Sum-rule bounds on the polarizability of HCCNa

HCCNa is linear, in the order H–C–C′–Na along z. It has C–H = 1.08 Å, C–C′ = 1.23 Å and C′–Na = 2.21 Å. Ĥ is the Coulomb Hamiltonian of 8 electrons (16 more are frozen) in 8 orbitals: 7σ² 8σ² 2π⁴ of Hartree–Fock (RHF) in aug-cc-pVDZ, and the 4 virtual combinations spanning their coupled response to an electric field along z. Its rounded integrals define a finite-basis problem, not the continuum one. Energies are in Eh, with totals counted from E(RHF) = −238.103 Eh. The Fock levels are 7σ −0.641 (57% on C), 8σ −0.387 (78% on C′), 2π −0.305 (53% on C), v₁ 0.118 (87% on Na), v₂ 0.173 and v₃ 0.333. Percentages are uncertified weights of orbitals on atoms and, below, of vectors in excitations i → a of the RHF determinant (only the largest are listed).

ψ is the lowest of 492 ¹A₁ states (in C₂v). An excited state n, at ω above it, has strength s = |⟨n|Z|ψ⟩|², where Z sums the electrons' coordinates. Bound α_zz = 2Σs/ω in atomic units, from the sums m_k = Σsωᵏ, which are expectation values in ψ, and a sharp floor under ω. Bounds are rounded outwards. Widths are taken from the printed bounds; other table entries, intermediate steps and diagnostics use unrounded values.

Z takes ψ into 491 excited ¹A₁ states, as 57% 2π → v₂, 21% 8σ → v₁ and 14% 7σ → v₃. The lowest (97% 2π → v₂) has ω ≥ Δ = 0.230. Both ψ and Δ come from an untimed diagonalization, and are then verified. The sums are m₀ = 8.22860, m₁ = 2.98526, m₂ = 1.23731 and m₃ = 0.612090. Putting every ω at Δ gives Unsöld's α_zz ≤ 2m₀/Δ = 16.457/0.230 ≈ 71.6. The mean is a₁ = m₁/m₀ = 0.36279, so by convexity α_zz ≥ 16.457/0.36279 ≈ 45.3. With the variance b₁² = m₂/m₀ − a₁² ≈ 0.01875, the worst case is a 2×2 matrix with elements a₁, b₁ and a* that has one level at Δ. That needs a* = 0.230 + 0.01875/(0.36279 − 0.230) ≈ 0.3712, so α_zz ≤ 16.457/(0.36279 − 0.01875/0.3712) < 52.8. From m₃ the true element is a₂ ≈ 0.6950, and 16.457/(0.36279 − 0.01875/0.6950) ≈ 49.0 is a lower bound again. In general the sums through m_2k fix k Lanczos steps, and α_zz = 2m₀/(a₁ − b₁²/(a₂ − b₂²/…)). As the derivatives of 1/ω alternate in sign, this is too low when cut off after a_k (Gauss), and too high when closed by the a* that puts a pole at Δ (Radau):
k | a_k | b_k | a* | α_zz ≥ | ≤ | width/middle
1 | 0.3628 | 0.1369 | 0.3712 | 45.3 | 52.8 | 15%
2 | 0.6950 | 0.2680 | 0.4518 | 49.0 | 50.3 | 2.6%
3 | 1.128 | 0.4962 | 0.5942 | 49.40 | 49.69 | 0.59%
4 | 1.318 | 0.7110 | 0.9279 | 49.497 | 49.591 | 0.19%
5 | 1.631 | 0.7694 | 1.072 | 49.534 | 49.568 | 0.069%
6 | 2.102 | 0.7678 | 0.8021 | 49.545 | 49.556 | 0.022%

The 6 steps take 2 ms. At k = 2, Gauss puts the rounded strengths 7.289 at 0.314 and 0.940 at 0.744, and Radau 2.483 at 0.230, 5.363 at 0.386 and 0.382 at 0.893. The uncertified spectrum's main lines are 3.82 at 0.275 (86% 8σ → v₁), 2.91 at 0.350 (85% 2π → v₂) and 0.484 at 0.440 (75% 8σ → v₃). Radau's pole at Δ gives 43% of its bound, but that level is dark. The upper side has 55% of the unrounded slack. The oscillator strengths sum to 2m₁ = 5.97, against 8 active electrons.

For comparison, coupled Hartree–Fock with all electrons and all of aug-cc-pVDZ gives α_zz = 47.4 (uncertified). At a frequency ν < 0.230, 2/ω becomes 1/(ω − ν) + 1/(ω + ν). At k = 6, the ν² coefficient of α_zz lies in [518.8, 521.5], and α_zz(ν) in:
ν | k = 1 | k = 2 | k = 6
0.069 | [47.0, 56.7] | [51.3, 53.3] | [52.159, 52.188]
0.14 | [53.3, 75.8] | [60.6, 67.2] | [62.71, 62.98]
0.21 | [68.2, 240.9] | [87.0, 170.2] | [97.6, 109.0]

Changing C–C′ from 1.23 Å, with new orbitals:
C–C′ | Δ | m₀ | a₁ | b₁ | α_zz at k = 1 | at k = 6
1.10 Å | 0.253 | 7.800 | 0.3817 | 0.147 | [40.8, 47.3] | [45.9606, 45.9635]
1.40 Å | 0.188 | 8.884 | 0.3397 | 0.135 | [52.3, 63.4] | [56.7103, 56.7155]

So α_zz rises at each step from 1.10 Å to 1.40 Å.